Exactly solvable pieces for the SU(3) Heisenberg model on the frustrated bilayer square lattice, J = (1, 1/2, 2/3)

SU(3) spins, each with three colours, sit on the infinite frustrated bilayer square lattice. Its 2D cell has two sites (A1, A2), and A1(1,0) is A1 shifted by (1,0) cells. Each cell's nine bonds form three symmetry classes:
class 1, J₁ = 1: A1–A1(1,0), A1–A1(0,1), A2–A2(1,0), A2–A2(0,1) (in a layer, making separate nets)
class 2, J₂ = 1/2: A1–A2 (rungs, making dimers)
class 3, J₃ = 2/3: A1–A2(1,0), A1–A2(−1,0), A1–A2(0,1), A1–A2(0,−1) (diagonals between the layers, making separate nets)
H = Σ J Pᵢⱼ counts each bond once, and Pᵢⱼ swaps two sites' colours. Bound the ground-state energy per site, e.

Decimal bounds are rounded outwards (lower ones down, upper ones up). Gaps and percentages come from the printed numbers.

Let pₖ be the mean of ⟨P⟩ over class k. The classes have 2, 1/2 and 2 bonds per site, so e = 2p₁ + (1/4)p₂ + (4/3)p₃. An operator inequality on a small piece, averaged over its symmetry copies, constrains p₁, p₂ and p₃ in any state. Minimizing e under such constraints gives a lower bound. A piece's sites are numbered as listed. The sum C of all swaps within a set equals Σ (column − row) over the boxes of its Young diagram, which has at most three rows, and subsets' diagrams combine by the Littlewood–Richardson rule. Diagrams are given by row lengths, in the order of the C terms.

Single bonds allow −1 ≤ p₁, p₂, p₃ ≤ 1, so e ≥ −43/12, with the optimum p = (−1, −1, −1).

Stars.
(a) On the five-arm star {A1, A2, A1(1,0), A1(−1,0), A1(0,1), A1(0,−1)}, P₁₂+P₁₃+P₁₄+P₁₅+P₁₆ = C(1…6) − C(2…6) has minimum −2, at [3,2,1] [3,2] (C = 0, 2) and [4,1,1] [4,1] (C = 3, 5), and next −1, for example at [2³] [2,2,1] (C = −3, −2). Its bonds 1–3, 1–4, 1–5, 1–6 (class 1) and 1–2 (class 2) give 4p₁ + p₂ ≥ −2, which the last optimum's −5 violates.
(b) On the eight-arm star {A1, A1(1,0), A1(−1,0), A1(0,1), A1(0,−1), A2(1,0), A2(−1,0), A2(0,1), A2(0,−1)}, P₁₂+P₁₃+P₁₄+P₁₅+P₁₆+P₁₇+P₁₈+P₁₉ = C(1…9) − C(2…9) has minimum −2, at [4,4,1] [4,4] (C = 6, 8), [5,3,1] [5,3] (C = 8, 10), [6,2,1] [6,2] (C = 12, 14) and others, and next −1. Its bonds 1–2, 1–3, 1–4, 1–5 (class 1) and 1–6, 1–7, 1–8, 1–9 (class 3) give 4p₁ + 4p₃ ≥ −2, which the last optimum's −8 violates.
(c) On the nine-arm star {A1, A2, A1(1,0), A1(−1,0), A1(0,1), A1(0,−1), A2(1,0), A2(−1,0), A2(0,1), A2(0,−1)}, P₁₂+P₁₃+P₁₄+P₁₅+P₁₆+P₁₇+P₁₈+P₁₉+P₁,₁₀ = C(1…10) − C(2…10) has minimum −2, at [5,4,1] [5,4] (C = 10, 12), [6,3,1] [6,3] (C = 13, 15), [7,2,1] [7,2] (C = 18, 20) and others, and next −1. Its bonds 1–3, 1–4, 1–5, 1–6 (class 1), 1–2 (class 2) and 1–7, 1–8, 1–9, 1–10 (class 3) give 4p₁ + p₂ + 4p₃ ≥ −2, which the last optimum's −9 violates.
By (a), (b) and (c), e = (1/6)(4p₁ + p₂) + (1/4)(4p₁ + 4p₃) + (1/12)(4p₁ + p₂ + 4p₃) ≥ −1/3 − 1/2 − 1/6 = −1, now at p = (−1/2, 0, 0).

Simplices.
(d) On the tetrahedron {A1, A2, A1(1,0), A2(1,0)}, P₁₂+P₁₃+P₁₄+P₂₃+P₂₄+P₃₄ = C(1…4) has minimum −2, at [2,1,1], and next 0, at [2,2]. Its bonds 1–3, 2–4 (class 1), 1–2, 3–4 (class 2) and 1–4, 2–3 (class 3) give 2p₁ + 2p₂ + 2p₃ ≥ −2, which the last optimum's −1 satisfies.
They gain nothing, as p = (−1/2, 0, 0) still satisfies the one inequality kept for these pieces.

Complete multipartite pieces.
(e) On the square {A1, A2(1,0), A2, A1(1,0)} (opposite corners first), P₁₃+P₁₄+P₂₃+P₂₄ = C(1…4) − C(3,4) − C(1,2) has minimum −2, at [2,1,1] [2] [1,1] (C = −2, 1, −1) and [2,2] [2] [2] (C = 0, 1, 1), up to swapping like groups of sites, and next 0, for example at [2,1,1] [1,1] [1,1] (C = −2, −1, −1). Its bonds 1–4, 2–3 (class 1) and 1–3, 2–4 (class 2) give 2p₁ + 2p₂ ≥ −2, which the last optimum's −1 satisfies.
They gain nothing, as p = (−1/2, 0, 0) still satisfies all 10 inequalities kept for these pieces. The others aren't listed here.

Pieces with weighted inner bonds gain nothing, as p = (−1/2, 0, 0) still satisfies all 87 inequalities kept for these pieces, which aren't listed here.

Trial states give upper bounds.
A group of n sites, antisymmetrized in n colours, has P = −1 inside. Between groups of n and m sites with s colours in common, ⟨P⟩ = s/(nm).
Colour {A1, A1(0,−1)} with 1,2, {A2, A2(0,−1)} with 1,3, {A1(0,1), A1(0,2)} with 2,3 and {A2(0,1), A2(0,2)} with 2,3, and repeat by (2,0) and (1,−2). Then p₁ = (4 × (−1) + 12 × 1/4)/16 = −1/16, p₂ = (2 × 1/4 + 2 × 1/2)/4 = 3/8 and p₃ = (14 × 1/4 + 2 × 1/2)/16 = 9/32, so e ≤ 11/32 = 0.34375.
Colour {A1, A1(1,0), A2(1,0)} with 1,2,3 and {A2, A1(0,1), A2(0,1)} with 1,2,3, and repeat by (1,1) and (1,−2). Then p₁ = (2 × (−1) + 10 × 1/3)/12 = 1/9, p₂ = (2 × (−1) + 1/3)/3 = −5/9 and p₃ = (2 × (−1) + 10 × 1/3)/12 = 1/9, so e ≤ 25/108 < 0.2315.
Random colours have e = 43/36, and the second state gains 26/27 on that.

Each row keeps the pieces above it, except in the last column. Gaps run from the exact fractions above to the 25/108 of the second state, relative to that gain.
pieces added | inequalities kept for these pieces (the strongest for each left side) | e ≥ | gap | e ≥ from these and single bonds
single bonds | 6 | −3.5834 | 396% | −3.5834
stars | 19 | −1.0000 | 128% | −1.0000
simplices | 1 | −1.0000 | 128% | −3.0834
complete multipartite pieces | 10 | −1.0000 | 128% | −1.1250
pieces with weighted inner bonds | 87 | −1.0000 | 128% | −1.2917
The last column also rests on:
  4p₁ ≥ −2, from equal weights on the square {A1, A1(1,1), A1(1,0), A1(0,1)} (opposite corners first)
  8p₁ + 8p₃ ≥ −4, from equal weights on the complete bipartite graph of 4 + 4 sites {A1, A2, A1(1,1), A2(1,1), A1(1,0), A1(0,1), A2(1,0), A2(0,1)}
  6p₁ + p₂ + 3p₃ ≥ −4, from weights 2 (2–3, 2–4, 2–5) and 1 (1–2, 1–3, 1–4, 1–5) on the 5-site piece {A1, A2, A2(1,0), A2(−1,0), A2(0,1)}
  4p₁ − p₂ − 4p₃ ≥ −5, from weights 1 (2–3, 2–4, 2–5, 2–6) and −1 (1–2, 1–3, 1–4, 1–5, 1–6) on the 6-site piece {A1, A2, A2(1,0), A2(−1,0), A2(0,1), A2(0,−1)}
  12p₁ + p₂ + 12p₃ ≥ −7, from weights 2 (1–4, 1–5, 1–6, 1–7, 2–4, 2–5, 2–6, 2–7, 3–4, 3–5, 3–6, 3–7) and 1 (2–3) on the 7-site piece {A1(1,1), A1, A2, A1(1,0), A1(0,1), A2(1,0), A2(0,1)}
  for simplices, e = (7/4)p₁ + (13/12)p₃ + (1/8)(2p₁ + 2p₂ + 2p₃) ≥ −7/4 − 13/12 − 1/4 = −37/12
  for complete multipartite pieces, e = (1/8)(2p₁ + 2p₂) + (5/48)(4p₁) + (1/6)(8p₁ + 8p₃) ≥ −1/4 − 5/24 − 2/3 = −9/8
  for pieces with weighted inner bonds, e = (7/36)(6p₁ + p₂ + 3p₃) + (1/96)(4p₁ − p₂ − 4p₃) + (19/288)(12p₁ + p₂ + 12p₃) ≥ −7/9 − 5/96 − 133/288 = −31/24
Of the inequalities kept in all rows together, 107 aren't printed above, as no bound in the table needs them.

So −1.0000 ≤ e ≤ 0.2315. The second state leaves slack 17/9 in (a), 26/9 in (b) and 7/3 in (c). Multiplied by 1/6, 1/4 and 1/12, that is 25.6%, 58.6% and 15.8% of the gap of 133/108. With e ≤ 25/108, single bonds and the lettered inequalities force −0.750 ≤ p₁ ≤ 0.895.

Varying J₃ alone also uses:
  4p₁ ≥ −2, from equal weights on the four-arm star {A1, A1(1,0), A1(−1,0), A1(0,1), A1(0,−1)}
  4p₃ ≥ −2, from equal weights on the four-arm star {A1, A2(1,0), A2(−1,0), A2(0,1), A2(0,−1)}
The bound is then a broken line:
J₃ | optimal p | e ≥
0 to 1 | (−1/2, 0, 0) | −1
1 to 2 | (0, 0, −1/2) | −J₃